Enclosing the natural occupation numbers of HSB

HSB lies in the yz plane, with z pointing from S to B and H on the +y side. It has S–H = 1.36 Å, S–B = 1.81 Å and ∠HSB = 87°. Ĥ is the Coulomb Hamiltonian of 8 electrons (14 more are frozen) in 8 orbitals: 7a′² 8a′² 2a″² 9a′² of Hartree–Fock (RHF) in cc-pVDZ, and the span of their 4 most occupied MP2 natural virtuals. Its rounded integrals define a finite-basis problem, not the continuum one. Energies are in mEh, with totals counted from E(RHF) = −422.717 Eh. The Fock levels are 7a′ −614 (47% on S), 8a′ −550 (73% on S), 2a″ −423 (89% on S), 9a′ −348 (82% on B), 10a′ 156 (95% on B), 3a″ 185 (85% on B), 11a′ 299 (49% on S) and 12a′ 489. Percentages are uncertified weights of orbitals on atoms and, below, of vectors in excitations i → a of the RHF determinant (only the largest are listed).

ψ is the lowest of 924 ¹A′ states (in Cs), and n₁ ≥ … ≥ n₈ are the eigenvalues of its spin-summed one-electron density matrix. Given sharp floors L under its energy and β under the next level, bound them from the energies E and occupations of trial states φ: the normalized Møller–Plesset wavefunctions through a given order. Bounds are rounded outwards. Widths are taken from the printed bounds; other table entries, intermediate steps and diagnostics use unrounded values.

As an exception, sums of occupations come from their rounded bounds. The margin (±) from Weyl's inequality is rounded up.

The second ¹A′ level (93% 9a′ → 10a′), rounded down, is β = 150. A verified Cholesky factorization of Ĥ − β plus a rank-one term proves that only ψ lies below it (this step needs the whole matrix, and is not timed below). A converged Temple bound gives L ≈ −67.781. By Eckart, the angle between φ and ψ has sin²θ ≤ (E − L)/(β − L). Half of any orbital's occupation is a probability, sin²α, and no measurement separates two states by more than their angle, so α moves by at most θ. By min–max this holds for each n_k.

Order 2 lies 1.3705 above L, so θ ≤ arcsin √(1.3705/217.781) ≈ 0.07942. Its n₅ = 0.0292 has α = 0.1211, so ψ's lies between 2 sin²(0.1211 − θ) and 2 sin²(0.1211 + θ), in [0.003, 0.080]. Its n₄ = 1.9716 has α = 1.4514, so ψ's lies between 2 sin²(1.4514 − θ) and 2 sin²(1.4514 + θ), in [1.922, 1.997]. Weyl's inequality with the trace distance gives only n₅ = 0.0292 ± 0.159, which does not even prove it positive. The last column divides by the uncertified true n₅ = 0.0377.
φ | dimension | ms to find φ | E − L | θ ≤ | true θ (uncertified) | n₄ of φ | of ψ | n₅ of φ | of ψ | width/n₅
RHF | 1 | <0.1 | 67.8 | 0.592 | 0.25 | 2 | [1.377, 2] | 0 | [0, 0.623] | 17
order 1 | 87 | 2 | 7.79 | 0.191 | 0.098 | 1.9798 | [1.835, 2] | 0.0206 | [0, 0.166] | 4.4
order 2 | 625 | 4 | 1.37 | 0.0795 | 0.043 | 1.9716 | [1.922, 1.997] | 0.0292 | [0.003, 0.080] | 2.0
order 3 | 913 | 6 | 0.300 | 0.0372 | 0.021 | 1.9683 | [1.947, 1.985] | 0.0338 | [0.017, 0.056] | 1.0
order 4 | 924 | 8 | 0.0725 | 0.0183 | 0.010 | 1.9667 | [1.956, 1.976] | 0.0356 | [0.026, 0.046] | 0.53
order 6 | 924 | 11 | 0.00504 | 0.00481 | 0.0028 | 1.9646 | [1.9620, 1.9672] | 0.0372 | [0.0345, 0.0398] | 0.14
order 8 | 924 | 15 | 0.000396 | 0.00135 | 0.00080 | 1.9641 | [1.9633, 1.9648] | 0.0375 | [0.0368, 0.0383] | 0.040

With order 8's θ ≤ 0.00135:
occupation | φ's natural orbital | in φ | α | in ψ
n₁ | 78% 7a′ | 1.9738 | 1.4561 | [1.9731, 1.9744]
n₂ | 100% 2a″ | 1.9706 | 1.4492 | [1.9699, 1.9713]
n₃ | 64% 8a′ | 1.9676 | 1.4431 | [1.9668, 1.9683]
n₄ | 74% 9a′ | 1.9641 | 1.4363 | [1.9633, 1.9648]
n₅ | 68% 10a′ | 0.0375 | 0.1374 | [0.0368, 0.0383]
n₆ | 100% 3a″ | 0.0354 | 0.1335 | [0.0347, 0.0362]
n₇ | 68% 11a′ | 0.0309 | 0.1247 | [0.0302, 0.0316]
n₈ | 97% 12a′ | 0.0201 | 0.1005 | [0.0195, 0.0207]

The weak occupations, from n₅ on, add up to [0.1212, 0.1268], while 8 less the others gives [0.1212, 0.1269]. Between 0.02 and 1.98, a common rule for choosing active orbitals, lie n₁ to n₇, and n₈ remains undecided. Lowering L by 0.1 would widen n₅ to [0.026, 0.051], by 1 to [0.009, 0.083] and by 10 to [0, 0.234].

Varying ∠HSB, with new orbitals, order 8 gives:
∠HSB | E − L | β − L | θ ≤ | n₄ of φ | of ψ | n₅ of φ | of ψ
87° | 0.000396 | 218 | 0.00135 | 1.9641 (9a′) | [1.9633, 1.9648] | 0.0375 (10a′) | [0.0368, 0.0383]
120° | 0.000568 | 205 | 0.00167 | 1.9568 (9a′) | [1.9558, 1.9578] | 0.0441 (10a′) | [0.0431, 0.0451]
140° | 0.00155 | 211 | 0.00272 | 1.9485 (9a′) | [1.9467, 1.9503] | 0.0496 (10a′) | [0.0479, 0.0513]
160° | 0.00460 | 227 | 0.00451 | 1.9384 (9a′) | [1.9352, 1.9415] | 0.0552 (10a′) | [0.0523, 0.0583]

So n₅ rises at each step from 87° to 160°.